The quadrupole moment Θ_zz of GaSe⁻ from energy bounds alone

GaSe⁻ has a bond of 2.29 Å, with z pointing from Ga to Se. Ĥ is the Coulomb Hamiltonian of 10 electrons (56 more are frozen) in 8 orbitals: 13σ² 14σ² 7π⁴ 15σ² of Hartree–Fock (RHF) in aug-cc-pVDZ, and the 3 virtual combinations closest to the STO-3G space. Its rounded integrals define a finite-basis problem, not the continuum one. Energies are in mEh, with totals counted from E(RHF) = −4323.128 Eh. The Fock levels are 13σ −626 (85% on Se), 14σ −274 (61% on Ga), 7π −123 (88% on Se), 15σ −105 (61% on Ga), 8π 327 (88% on Ga) and 16σ 522 (65% on Ga). Percentages are uncertified weights of orbitals on atoms and, below, of vectors in excitations i → a of the RHF determinant (only the largest are listed).

ψ is the lowest of 328 ¹A₁ states (in C₂v), and A is the quadrupole moment Θ_zz, ½Σq(3z² − r²) over all charges q, about the centre of nuclear charge (in ea₀²). Operators are projected on these states. Enclose ⟨A⟩ in ψ from the concavity of the lowest energy of Ĥ + λA, using a sharp floor under the second level and these trial states, found anew at each λ in fixed orbitals: configuration interaction truncated by excitation rank. Bounds are rounded outwards. Widths are taken from the printed bounds; other table entries, intermediate steps and diagnostics use unrounded values.

As exceptions, the worked example's bounds on ⟨A⟩, its δ, each λ* and ratios quoted in the text come from the printed numbers. The Ritz bound U is rounded up, and Temple's L down.

Shell by shell, RHF gives 41.034 (nuclei and frozen electrons) − 2×3.209 (13σ) − 2×6.642 (14σ) − 4×1.747 (7π) − 2×12.198 (15σ) ≈ −10.05. A's spectrum lies between A₋ = −32.6 and A₊ = 23.4. With ψ as a trial state, the lowest ¹A₁ level of Ĥ + λ(A + 10.1) obeys E₀(λ) ≤ E₀(0) + λ(⟨A⟩ + 10.1). So ⟨A⟩ is enclosed by a Ritz bound U ≥ E₀(0) and Temple's L = E − σ²/(β − E) ≤ E₀(±λ), where E and σ are a trial state's mean energy and spread. β is the second level (at λ = 0, 90% 7π → 8π) rounded down, and is proved by an untimed Cholesky factorization after lifting the lowest state. λ is in mEh per ea₀².

CISDT (127 functions) has U = −39.15. At λ = 5, L = −38.979 − 32.072²/(155 + 38.979) ≈ −44.29, so ⟨A⟩ ≥ −10.1 + (−44.29 + 39.15)/5 ≈ −11.2. At λ = −5, L = −46.968 − 37.733²/(167 + 46.968) ≈ −53.63, so ⟨A⟩ ≤ −10.1 + (−39.15 + 53.63)/5 ≈ −7.2.
λ | E | σ | β | L | ⟨A⟩
−20 | −121.26 | 47.3 | 28 | −136.26 | ≤ −5.2
−10 | −63.02 | 40.6 | 160 | −70.42 | ≤ −6.9
−5 | −46.97 | 37.7 | 167 | −53.63 | ≤ −7.2
−2 | −41.33 | 36.0 | 167 | −47.55 | ≤ −5.9
−1 | −40.09 | 35.4 | 166 | −46.18 | ≤ −3.0
0 | −39.16 | 34.8 | 165 | −45.11 | –
1 | −38.54 | 34.3 | 164 | −44.34 | ≥ −15.3
2 | −38.21 | 33.7 | 162 | −43.89 | ≥ −12.5
5 | −38.98 | 32.1 | 155 | −44.29 | ≥ −11.2
10 | −45.64 | 29.9 | 136 | −50.56 | ≥ −11.3
20 | −76.14 | 29.3 | 78 | −81.72 | ≥ −12.3

Summed over excited states, the uncertified curvature −E₀″(0) is χ = 2×1.74²/252 (77% 7π → 8π) + 2×2.62²/451 (67% 15σ² → 8π²) + 2×4.15²/460 (60% 15σ → 16σ) + 2×5.67²/542 (62% 14σ → 16σ) + … ≈ 0.306. If the uncertainty δ = U − L(0) = 5.96 and χ stayed constant, ±λ would give a width of 2δ/λ + χλ, which is least, 3.8, at λ* = √(11.92/0.306) ≈ 6.2. Of the actual 4.0, rounding aside, about 53% comes from the errors of L, 39% from curvature and the rest from the error of U.

For each trial space, trying round λ in a range set by λ*, the excitation gap and A's spread, and with the width in units of 0.757, the distance from RHF's −10.053 to the uncertified true −9.296:
trial | dimension | ms each | δ | λ* | best λ tried | lower | upper | width
RHF | 1 | <0.1 | 200 | 36 | ±10 | A₋ | 17 | 66
CISD | 44 | 0.4 | 21 | 12 | ±10 | −13.5 | −5.4 | 11
CISDT | 127 | 1 | 6.0 | 6.2 | ±5 | −11.2 | −7.2 | 5.3
CISDTQ | 251 | 3 | 0.65 | 2.1 | ±2 | −10.0 | −8.6 | 1.8
CISDTQ5 | 309 | 4 | 0.039 | 0.50 | ±0.5 | −9.45 | −9.14 | 0.41

From CISDT to CISDTQ5, δ shrinks 150-fold and the width 13-fold. The RHF value, −10.053, is first excluded by CISDTQ, and CISDTQ5 proves that correlation in this space raises ⟨A⟩ by 0.60 to 0.92 ea₀². ⟨A⟩ is negative, as CISD is the first to prove. Of the uncertified shift, 0.757, changes of occupation (chiefly 14σ −0.030, 7π −0.041, 15σ −0.033, 8π +0.081 and 16σ +0.026) supply 0.192. The other 0.565 is off-diagonal, A_pq times the density matrix, with its largest terms from 7π–8π (4×0.916×0.0545 ≈ 0.20), 15σ–16σ (2×2.96×0.0313 ≈ 0.19) and 14σ–16σ (2×5.33×0.0156 ≈ 0.17).

Varying Ga–Se, with new orbitals but λ kept near its best value above, CISDTQ5 gives:
Ga–Se | RHF value | β − U | δ | λ | lower | upper
2.00 Å | −10.68 | 250 | 0.023 | ±0.5 | −10.20 | −9.97
2.29 Å | −10.05 | 205 | 0.039 | ±0.5 | −9.45 | −9.14
2.70 Å | −9.56 | 154 | 0.037 | ±0.5 | −8.80 | −8.43
3.10 Å | −10 | 115 | 0.015 | ±0.2 | −9.11 | −8.84
3.70 Å | −13.82 | 77 | 0.0020 | ±0.2 | −12.89 | −12.69

So ⟨A⟩ is higher at 2.70 Å than at any other value shown.